O(3) quantum rotors on the star lattice

Each site of the infinite star lattice (the 3.12.12 tiling, whose triangles are joined by link bonds) has a unit vector n with 3 components, whose squared angular momentum L² has levels l(l + 1). A site has 2 triangle bonds and 1 link bond.
H = ½ Σ L_i² − 10 Σ_triangle n_i·n_j − (5/2) Σ_link n_i·n_j.
Bound the ground-state energy per site, e.

Bounds are rounded outwards (lower ones down, upper ones up). Gaps come from the printed bounds.

Write the coupling as −(45/4)n·γn, where the matrix γ has 4/9 on triangle bonds and 1/9 on link bonds. Then −1 ≤ γ ≤ 1, and dropping L² gives e ≥ −45/4. Next give each bond the share |γ_ij| of its ends' kinetic energy. Its ground state is rotation invariant, and there it is |γ_ij| times the pendulum L² − (45/2) cos θ, with cos θ = n_i·n_j, which is tridiagonal on the zonal harmonics C_l, since cos θ C_l = ((l + 1)C_(l+1) + l C_(l−1))/(2l + 1). Its off-diagonal entries are negative, so putting any positive numbers in place of the C_l bounds it by the least ratio of a row's value to its C_l. Successive ratios C_l/C_(l−1) = 0.725, 0.531, 0.396, 0.308, 0.301, 1, 1, … give at least −16.32. The shares add up to ½ per site, so e ≥ −8.160.

Completing a square gives L_i² ≥ div F_i − F_i² for any tangent field F_i. For a matrix B = b(γ), let F_i be the part of (Bn)_i tangent to the sphere, and s = n_i·(Bn)_i. Then L_i² ≥ 2(B_ii − s) + s² − (Bn)_i², and s² − 2s ≥ −1. What is left of H is a quadratic form in unit vectors, which its extreme eigenvalue bounds, so
e ≥ tr b − 1/2 − ½ max(b² + (45/2)γ),
with the trace taken per site and the maximum over −1 ≤ γ ≤ 1. Closed walks, with steps u = 4/9 and v = 1/9, give tr γ² = 2u² + v² = 11/27, tr γ³ = 2u³ = 128/729, tr γ⁴ = 6u⁴ + 8u²v² + v⁴ = 185/729, tr γ⁵ = 10u⁵ + 10u³v² ≈ 0.184 and tr γ⁶ = 22u⁶ + 48u⁴v² + 18u²v⁴ + v⁶ ≈ 0.193, while tr γ = 0.
b = 3.64 − 3.09γ has tr b = 3.64 and b² + (45/2)γ = 13.2496 + 0.0048γ + 9.5481γ² ≤ 22.803, so e ≥ −8.262.
b = 4.61 − 3.03γ − 1.25γ² has tr b ≈ 4.10074 and b² + (45/2)γ = 21.2521 − 5.4366γ − 2.3441γ² + 7.575γ³ + 1.5625γ⁴ ≤ 22.61, so e ≥ −7.705.
b = 4.71 − 2.66γ − 1.21γ² − 0.55γ³ has tr b ≈ 4.12047 and b² + (45/2)γ = 22.1841 − 2.5572γ − 4.3226γ² + 1.2562γ³ + 4.3901γ⁴ + 1.331γ⁵ + 0.3025γ⁶ ≤ 22.585, so e ≥ −7.673.
The spherical model's b = √(22.5 − (45/2)γ) has tr b ≥ 4.2837 by Gauss quadrature, so e ≥ −7.467, which is the spin-wave energy less 1/2.

From above, independent rotors with |ψ|² = exp(κ cos θ) have ⟨cos θ⟩ = m(κ) = coth κ − 1/κ and energy ¼κm − (45/4)m². At κ = 8.9, m = 0.8876 and e ≤ −6.888. If |ψ|² is the distribution of the directions of correlated Gaussian vectors, the bound is only −6.007.

The table collects the lower bounds, by the degree of b. Gaps to −6.888 are relative to the best trial state's zero-point energy, −6.888 + 45/4 = 4.362.
method | e ≥ | gap | seconds
single bonds | −8.160 | 29% | –
degree 1 | −8.262 | 31% | 0.005
degree 2 | −7.705 | 19% | 0.009
degree 3 | −7.673 | 18% | 0.01
degree 5 | −7.528 | 15% | 0.03
degree 8 | −7.489 | 14% | 0.1
square root | −7.467 | 13% | 0.1
So −7.467 ≤ e ≤ −6.888. Second-order perturbation theory gives −(100 + 1/2 × 25/4)/6 ≈ −17.188, below the proved floor. Spin waves give −45/4 + 4.284 ≈ −6.97, which isn't excluded.

With N components, the coupling scaled as N(N − 1), and the better lower bound's gap relative to the size of the upper bound:
N | factor | e ≥ (bonds) | e ≥ (square root) | e ≤ | state | gap
2 | 1/3 | −2.816 | −2.639 | −2.441 | product | 8.1%
5 | 10/3 | −26.52 | −23.86 | −21.95 | product | 8.7%
9 | 12 | −94.03 | −83.65 | −78.42 | Gaussian | 6.7%
16 | 40 | −310.73 | −274.93 | −265.42 | Gaussian | 3.6%
32 | 496/3 | −1279.00 | −1126.37 | −1106.98 | Gaussian | 1.8%